Temple and Schur bounds for V₅ as a 5-site fragment of the honeycomb lattice

Sites 1, 2, 4, 5 are V⁴⁺ (s = 1/2); site 3 is V³⁺ (s = 1). H = Σ J Sᵢ·Sⱼ over 4 bonds (model values, cm⁻¹):
J = 200 on 2–4
J = 40 on 1–3, 3–4, 3–5
Bound E(S), the lowest energy of total spin S, and find the ground state's spin.

Bounds are rounded outwards (lower ones down, upper ones up), and the squared elements w and the terms of Schur's sum are rounded up. Errors and differences come from the printed numbers.

With S(…) summing spins, H is H₀ = 200 S₂·S₄ + 40 S(1,2,4,5)·S₃ plus V = −40 S₂·S₃. If S(2,4), S(1,2,4) and S(1,2,4,5) have spins a, b and c, H₀ has Kambe's levels ε = 100 a(a+1) − 20 c(c+1) + 20 S(S+1) − 190. Also −40 S₂·S₃ ≥ −40×(1/2)×1 = −20.

By Weyl, a sector's nth level is at least its nth ε − 20; ρ is this bound for n = 2. Its first Kambe state has ⟨H⟩ = η ≥ E, where each bond of V adds J × projection factors × the dot product of the groups it joins. V's squared elements w to other states follow from 6j symbols, and only nonzero ones are listed. Temple gives E ≥ η − Σw/(ρ − η) if η < ρ. The Schur complement gives E ≥ L if L < ρ and Σ w/(ε − 20 − L) ≤ η − L.

S = 0, 3 multiplets: (a, b, c) = (0, 1/2, 1) at ε = −230, (1, 1/2, 1) at −30, (1, 3/2, 1) at −30.
  η = −230 + 0 = −230, and ρ = −50.
  To (1, 1/2, 1) at −30: w = 40²×1/3 < 533.34
  To (1, 3/2, 1) at −30: w = 40²×1/6 < 266.67
  Temple: E ≥ −230 − 800.01/180 ≥ −234.45.
  Schur: L = −234.34 works, as 533.34/184.34 + 266.67/184.34 ≤ 2.8933 + 1.4467 = 4.34 ≤ 4.34.

S = 1, 6 multiplets: (a, b, c) = (0, 1/2, 1) at ε = −190, (0, 1/2, 0) at −150, (1, 3/2, 2) at −70, (1, 1/2, 1) at 10, …
  η = −190 + 0 = −190, and ρ = −170.
  To (1, 3/2, 2) at −70: w = 40²×5/24 < 333.4
  To (1, 1/2, 1) at 10: w = 40²×1/12 < 133.4
  To (1, 3/2, 1) at 10: w = 40²×1/24 < 66.67
  To (1, 1/2, 0) at 50: w = 40²×1/6 < 266.7
  Temple: E ≥ −190 − 800.17/20 ≥ −230.01, worse than Weyl's −210.
  Schur: L = −195.43 works, as 333.4/105.43 + 133.4/185.43 + 66.67/185.43 + 266.7/225.43 ≤ 3.163 + 0.72 + 0.36 + 1.184 = 5.427 ≤ 5.43.

Diagonalization certifies −233.579 ≤ E(0) ≤ −233.578. Errors from that upper end, relative to η − E ≈ −230 + 233.578 = 3.578, with Schur and Ritz keeping the lowest Kambe states exactly:
  Weyl: ≥ −250 (459%)
  Temple: ≥ −234.45 (24%)
  1 state: ≥ −234.34 (21%), ≤ −230 (100%)
Second-order perturbation theory, −230 − 533.34/200 − 266.67/200 ≈ −234.00, is too low by 12% of η − E.

For other spins Weyl gives E(2) ≥ −130 from (0, 1/2, 1), E(3) ≥ 110 from (1, 3/2, 2). So S = 0 is lowest, by between −195.43 + 233.578 = 38.148 and −190 + 233.579 = 43.579 cm⁻¹.